The three lowest ¹D levels of O⁶⁺, with the nucleus screened at κ = 0.015

Two electrons move in continuous space around a fixed nucleus of charge 8. In atomic units,
H = p₁²/2 + p₂²/2 − 8exp(−0.015r₁)/r₁ − 8exp(−0.015r₂)/r₂ + 1/r₁₂.
The ¹D sector has L = 2, even parity and symmetry in the positions of 1 and 2. Its continuum starts at E∞, the screened 1s energy of O⁷⁺. Enclose its lowest levels E₁ ≤ E₂ ≤ E₃, relative to the binding energies Bₖ = E∞ − Eₖ, taking the bound on E₄ from a homotopy.

Bounds and the final ranges are rounded outwards (lower ends down, upper ends up), but Ritz values along the path to the nearest. Gaps, shortfalls and margins come from the printed numbers, unless stated otherwise.

The start. Dropping 1/r₁₂ leaves H(0), two electrons in −8exp(−0.015r)/r. Counting nodes in interval arithmetic gives −31.88016854 ≤ E∞ ≤ −31.88016853. Every other orbital lies above −7.9, and twice that exceeds E∞, so below E∞ one electron stays in 1s. Screening raises a level by between 0 and 0.12:
orbital | Coulomb | screened ≥ | Coulomb + 0.12
3d | −3.55556 | −3.43678 | −3.43556
4d | −2.00000 | −1.88235 | −1.88000
5d | −1.28000 | −1.16381 | −1.16000
6d | −0.88889 | −0.77446 | −0.76889
7d | −0.65306 | −0.54065 | −0.53306
8d | −0.50000 | −0.38991 | −0.38000
9d | −0.39506 | −0.28749 | −0.27506
10d | −0.32000 | −0.21515 | −0.20000
11d | −0.26446 | −0.16252 | −0.14446
Adding E∞, the lowest ¹D levels of H(0) are at least −35.3170 (1s3d), −33.7626 (1s4d), −33.0440 (1s5d), −32.6547 (1s6d), −32.4209 (1s7d), −32.2701 (1s8d), −32.1677 (1s9d), −32.0954 (1s10d) and −32.0427 (1s11d).

The homotopy. H(t) = H(0) + t/r₁₂ increases with t, so a lower bound on a level holds for all later t. Each step picks a t at which level j is still under the known bound ρ on level j + 1, and bounds level j by Temple's inequality, Eⱼ ≥ ⟨H⟩ − σ²/(ρ − ⟨H⟩), for a function of 165 terms with variance σ². It starts from H(0)'s level 7, and rounds each bound down:
t | known | ⟨H(t)⟩ | σ² | new
0.84 | E₇ ≥ −32.1677 | −32.17161 | 1.38e-5 | E₆ ≥ −32.1752
1 | E₆ ≥ −32.1752 | −32.26875 | 2.63e-5 | E₅ ≥ −32.2691
1 | E₅ ≥ −32.2691 | −32.42501 | 0.003456 | E₄ ≥ −32.4472
So the index falls from 7 to 4, and that level's Ritz value at t = 1 is −32.4470.

The lowest Ritz values along the path, in the homotopy's space of 165 terms:
t | E₁ | E₂ | E₃ | E₄ | E₅
0 | −35.3169 | −33.7625 | −33.0440 | −32.6546 | −32.4208
0.25 | −35.0980 | −33.6394 | −32.9653 | −32.6001 | −32.3808
0.5 | −34.8862 | −33.5203 | −32.8891 | −32.5473 | −32.3422
0.75 | −34.6814 | −33.4052 | −32.8155 | −32.4963 | −32.3048
1 | −34.4837 | −33.2940 | −32.7445 | −32.4470 | −32.2688

Temple and Lehmann. Take the bound on E₄ as ρ = −32.4472. No level lies between E₃ and ρ, so (H − E₃)(H + 32.4472) ≥ 0. Any ψ with ⟨H⟩ < −32.4472 and variance σ² then gives E₃ ≥ ⟨H⟩ − σ²/(−32.4472 − ⟨H⟩). Temple's bound uses the third Rayleigh–Ritz function, and Lehmann's the function that maximizes the right-hand side, among
ψ = [w₂²P(Ω) + w₁w₂P(Ω − 2) + w₁²P(Ω − 4)] exp(−8r₁ − 1.4r₂) + [w₂²P(Ω − 2) + w₁w₂P(Ω − 3)] exp(−8r₁ − 8r₂) + (1 ↔ 2),
where wⱼ = xⱼ + iyⱼ, and each P(n) is any polynomial of degree n in r₁, r₂, r₁₂ (absent for n < 0). The table gives the Ritz upper bound, that function's variance, the two lower bounds, and the gap from Lehmann to Ritz.
Ω | terms | Ritz | σ² | Temple | Lehmann | gap/B₃ | seconds
1 | 4 | −1.67 | 347 | – | – | – | 0.05
2 | 12 | −32.744 | 0.00821 | −32.772 | −32.772 | 0.032 | 0.2
3 | 29 | −32.7444 | 0.00399 | −32.758 | −32.7544 | 0.012 | 0.5
4 | 59 | −32.74445 | 8.01e-4 | −32.7472 | −32.7462 | 0.0020 | 1
5 | 107 | −32.74446 | 1.02e-4 | −32.74481 | −32.74466 | 2.3e-4 | 2
6 | 177 | −32.7444627 | 9.48e-6 | −32.744495 | −32.744479 | 1.9e-5 | 5
Up to Ω = 1 the Ritz value exceeds −32.4472, so no lower bound is given. Interval arithmetic certifies −32.744479 ≤ E₃ ≤ −32.7444627, and the upper bound gives the scale B₃ ≈ 0.8643.

A certificate of 10 terms:
ψ = (1 − 0.901r₂ + 0.00639r₁₂ + 0.158r₂² − 0.00449r₂r₁₂ + 0.00587r₂³ + 0.000232r₁₂³) w₂² exp(−8r₁ − 1.4r₂) + (−0.698r₂ − 0.259r₁ + 0.943r₁₂) w₂² exp(−8r₁ − 8r₂) + (1 ↔ 2)
has ⟨H⟩ ≈ −32.7436 and σ² ≈ 0.00360. Subtracting 0.00360/0.2964 gives E₃ ≥ −32.756, which is 0.013 B₃ short of the upper bound. Refitting without each term in turn, with unrounded coefficients, multiplies the shortfall by 6.9, 4.2, 1.1, 1.8, 1.1, 1.1, 1.1, 1.1, 1.1, 1.8.

What mattered for E₃. With the space at Ω = 5 restricted in one way at a time, the unrounded bounds lie this far from the unrounded Ritz value at Ω = 6, in units of B₃:
restriction | terms | Ritz above | Lehmann below
full space | 107 | 7.2e-7 | 2.2e-4
without exp(−8r₁ − 8r₂) | 80 | 5.0e-5 | 0.0040
no r₁₂ in P | 48 | 9.5e-5 | 0.0034
even powers of r₁₂ in P | 68 | 1.8e-5 | 0.0029
P linear in r₁₂ | 78 | 3.3e-6 | 0.0013
P quadratic in r₁₂ | 95 | 8.5e-7 | 3.4e-4
only the factor w₂² | 76 | 2.0e-5 | 0.0015

Level 2. The lower bound on E₃, rounded down, now serves as ρ = −32.745, with
ψ = [w₂²P(Ω) + w₁w₂P(Ω − 2) + w₁²P(Ω − 4)] exp(−8r₁ − 2.3r₂) + [w₂²P(Ω − 2) + w₁w₂P(Ω − 3)] exp(−8r₁ − 8r₂) + (1 ↔ 2).
Ω | terms | Ritz | σ² | Temple | Lehmann | gap/B₂ | seconds
1 | 4 | −32.969 | 0.915 | −37.1 | −34.5 | 1.1 | 0.06
2 | 12 | −33.263 | 0.180 | −33.62 | −33.359 | 0.068 | 0.2
3 | 29 | −33.2918 | 0.0277 | −33.343 | −33.3008 | 0.0064 | 0.6
4 | 59 | −33.29393 | 0.00211 | −33.2978 | −33.29461 | 4.8e-4 | 1
5 | 107 | −33.294037 | 1.22e-4 | −33.29426 | −33.294087 | 3.5e-5 | 2
6 | 177 | −33.2940411 | 6.26e-6 | −33.294053 | −33.2940447 | 2.5e-6 | 6
At Ω = 2, by the unrounded values, Lehmann gives up about 0.013 in ⟨H⟩ to cut σ² from 0.180 to 0.0546. So −33.2940447 ≤ E₂ ≤ −33.2940411, and the upper bound gives the scale B₂ ≈ 1.414.

A certificate of 9 terms:
ψ = (1 − 0.12r₂ − 0.16r₁r₂ + 0.16r₁r₁₂ − 0.16r₂³ + 0.043r₁r₂² − 0.043r₁r₁₂²) w₂² exp(−8r₁ − 2.3r₂) + (−0.16 + 0.73r₁₂) w₂² exp(−8r₁ − 8r₂) + (1 ↔ 2)
has ⟨H⟩ ≈ −33.2858 and σ² ≈ 0.0119. Subtracting 0.0119/0.5408 gives E₂ ≥ −33.308, which is 0.0099 B₂ short of the upper bound. Refitted without each term in turn, the shortfall grows by factors of 20, 1.4, 1.5, 1.5, 90, 1.4, 1.4, 1.2, 1.7.

Uncertified moments of three trial functions for E₂, where a cusp is the mean logarithmic slope of ψ at contact:
function | Ritz, Ω = 2 | Lehmann, Ω = 2 | Ritz, Ω = 6
⟨r₁⟩ = ⟨r₂⟩ | 1.428 | 1.364 | 1.595
⟨r₁₂⟩ | 2.676 | 2.550 | 3.010
⟨1/r₁₂⟩ | 0.4875 | 0.5291 | 0.4368
cusp in r₁ (Kato's value: −8) | −8.002 | −8.001 | −8.000

Level 1. The lower bound on E₂, rounded down, now serves as ρ = −33.3, with
ψ = [w₂²P(Ω) + w₁w₂P(Ω − 2) + w₁²P(Ω − 4)] exp(−8r₁ − 3.9r₂) + [w₂²P(Ω − 2) + w₁w₂P(Ω − 3)] exp(−8r₁ − 8r₂) + (1 ↔ 2).
Ω | terms | Ritz | σ² | Temple | Lehmann | gap/B₁ | seconds
0 | 1 | −33.2 | 7.77 | – | – | – | 0.02
1 | 4 | −34.25 | 1.66 | −36.0 | −35.10 | 0.33 | 0.05
2 | 12 | −34.453 | 0.444 | −34.84 | −34.516 | 0.024 | 0.2
3 | 29 | −34.4809 | 0.0677 | −34.539 | −34.4860 | 0.0020 | 0.5
4 | 59 | −34.48355 | 0.00672 | −34.4893 | −34.48391 | 1.4e-4 | 1
5 | 107 | −34.483736 | 4.82e-4 | −34.48415 | −34.483761 | 9.6e-6 | 2
6 | 177 | −34.4837469 | 2.88e-5 | −34.483772 | −34.4837488 | 7.3e-7 | 5
Up to Ω = 0 the Ritz value exceeds −33.3, so no lower bound is given. At Ω = 2, by the unrounded values, Lehmann gives up about 0.030 in ⟨H⟩ to cut σ² from 0.444 to 0.104. So −34.4837488 ≤ E₁ ≤ −34.4837469, and the upper bound gives the scale B₁ ≈ 2.604.

A certificate of 8 terms:
ψ = (r₂ − 0.56r₂² − 0.08r₁r₂ + 0.012r₂r₁₂ + 0.079r₁r₁₂ + 0.55r₂³) w₂² exp(−8r₁ − 3.9r₂) + (0.21 + 0.13r₁₂) w₂² exp(−8r₁ − 8r₂) + (1 ↔ 2)
has ⟨H⟩ ≈ −34.46801 and σ² ≈ 0.03003. Subtracting 0.03003/1.16801 gives E₁ ≥ −34.4938, which is 0.0039 B₁ short of the upper bound. Refitted without each term in turn, the shortfall grows by factors of 53, 5.2, 1.5, 1.1, 1.5, 15, 8.4, 1.4.

Where the slack in E₁ is. By quadrature, each range of the larger distance holds these shares of the Ritz function's probability and variance:
max(r₁, r₂) | probability at Ω = 5 | σ² at Ω = 2 | σ² at Ω = 5
below 0.06 | < 0.1% | 0.2% | 2.1%
0.06 to 0.3 | < 0.1% | 53.2% | 61.5%
0.3 to 2 | 82.1% | 38.3% | 29.5%
2 to 4 | 17.8% | 8.3% | 3.8%
above 4 | 0.1% | < 0.1% | 3.1%

What the starting level buys:
start at t = 0 | steps in t | E₄ ≥ | margin over E₃'s upper bound, in B₃
E₄ ≥ −32.6547 | none | −32.6547 | 0.10
E₅ ≥ −32.4209 | 1 | −32.4486 | 0.34
E₆ ≥ −32.2701 | 0.955, 1 | −32.4473 | 0.34
E₇ ≥ −32.1677 | 0.84, 1, 1 | −32.4472 | 0.34
E₈ ≥ −32.0954 | 0.75, 1, 1, 1 | −32.4472 | 0.34
E₉ ≥ −32.0427 | 0.67, 1, 1, 1, 1 | −32.4472 | 0.34

What follows. One unit of energy is about 27.211 eV, and the approximate values come from the lower ends. The last 2 columns show how far each lower bound falls short of the best upper one, divided by that level's scale.
k | Bₖ | ≈ Bₖ in eV | H(0) | Lehmann
1 | 2.6035783 to 2.6035803 | 70.8 | 0.32 | 7.3e-7
2 | 1.4138725 to 1.4138762 | 38.5 | 0.33 | 2.5e-6
3 | 0.8642941 to 0.8643105 | 23.5 | 0.35 | 1.9e-5
The fourth ¹D level is bound by at most 0.57.